Casimir inequalities for the spin-(½, 1, ½) Heisenberg three-leg ladder

Each cell n ∈ ℤ has spins aₙ, bₙ and cₙ of lengths ½, 1 and ½ (ħ = 1), and

H = Σₙ [aₙ·aₙ₊₁ + bₙ·bₙ₊₁ + cₙ·cₙ₊₁ + 2 (aₙ·bₙ + bₙ·cₙ)].

Bound the ground-state energy per cell, e, in exact rationals by adding angular momenta.

Bounds and percentage ranges are rounded outwards (lower ends down, upper ends up). The gap and percentages come from the printed bounds.

Averaged over n, let x = ⟨aₙ·aₙ₊₁ + cₙ·cₙ₊₁⟩/2, y = ⟨bₙ·bₙ₊₁⟩ and z = ⟨aₙ·bₙ + bₙ·cₙ⟩/2, so that e = 2x + y + 4z. A block here is two groups of spins, with one coupling inside each and one between them. The pairs in a group of total length A add up to [A(A + 1) − Σs(s + 1)]/2, and groups of lengths A ≥ B have a scalar product in [−B(A + 1), AB]. A block's lowest level, averaged over its images under the lattice's symmetries, is a linear inequality on the means, and a linear program combines these.

Single bonds give x ≥ −3/4, y ≥ −2 and z ≥ −1, so e ≥ −3/2 − 2 − 4 = −15/2 = −7.5.

Blocks of three spins:
- a₁·(b₁ + a₂) ≥ −½×(3/2 + 1), so x + z ≥ −5/4 (the last optimum had −7/4).
- b₂·(b₁ + b₃) ≥ −1×(2 + 1), so y ≥ −3/2 (was −2).
Then e = 2(x + z) + y + 2z ≥ −5/2 − 3/2 − 2 = −6. An optimal point is x = −1/4, y = −3/2, z = −1.

Blocks of four spins:
- b₁·(a₁ + c₁ + b₂) ≥ −1×(2 + 1), so y + 2z ≥ −3 (was −7/2).
Then e = 2(x + z) + (y + 2z) ≥ −5/2 − 3 = −11/2 = −5.5. An optimal point is x = −1/4, y = −1, z = −1. Such blocks of five or six gain nothing in x, y and z alone.

All two-group blocks of up to six among seven consecutive spins (ordered a₁, b₁, c₁, a₂, …), with 10 unknowns, stay at −11/2.

From above, take products of blocks in which two groups at full length are coupled to their least total spin. The projection theorem gives the moments, and a bond between blocks has their product. Periods of 1, 2 and 3 cells were searched.
- Single spins, repeated every two cells: point a₁, c₁, b₂ up and b₁, a₂, c₂ down. Then x = −1/4, y = −1 and z = −1/2, so e ≤ −7/2 = −3.5.
- Pairs: nothing lower was found.
- Up to five spins, repeated every cell: couple a₁ + c₁ (spin 1) with b₁ to a singlet, so that, for example, ⟨a₁·b₁⟩ = −1. Then x = 0, y = 0 and z = −1, so e ≤ −4.

Numerically, weighted clusters of 11 spins certify e ≥ −4.883 (0.4 s for the best cluster tried), and a matrix-product state of bond dimension 32 certifies e ≤ −4.770 (1 s). The gap between the rational bounds −11/2 and −4 is 1.50, about 31% of |e| ≈ 4.770. By the numerical bounds, the rational lower bound's own error is 41 to 49% of that gap.

The matrix-product state has x = −0.2526, y = −0.9030 and z = −0.8405 (uncertified). Its excess over −11/2 is the sum of each inequality's slack times its multiplier:

inequality | slack | multiplier | product
x + z ≥ −5/4 | 0.1569 | 2 | 0.3138
y + 2z ≥ −3 | 0.4160 | 1 | 0.4160

These products, from the rounded means, add up to 0.7298.

With coupling J on the z bonds, e = 2x + y + 2Jz. Other blocks then matter too:
- a₂·(a₁ + a₃) ≥ −½×(1 + 1), so x ≥ −1/2.
- a₂·(a₁ + b₂ + a₃) ≥ −½×(2 + 1), so 2x + z ≥ −3/2.
- b₂·(b₁ + a₂ + c₂ + b₃) ≥ −1×(3 + 1), so y + z ≥ −2.
- b₂·(b₁ + a₂ + b₃) ≥ −1×(5/2 + 1), so 2y + z ≥ −7/2.

J | optimal x, y, z | e ≥
0 to 1 | −1/2, −3/2, −1/2 | −5/2 − J
1 to 4 | −1/4, −1, −1 | −3/2 − 2J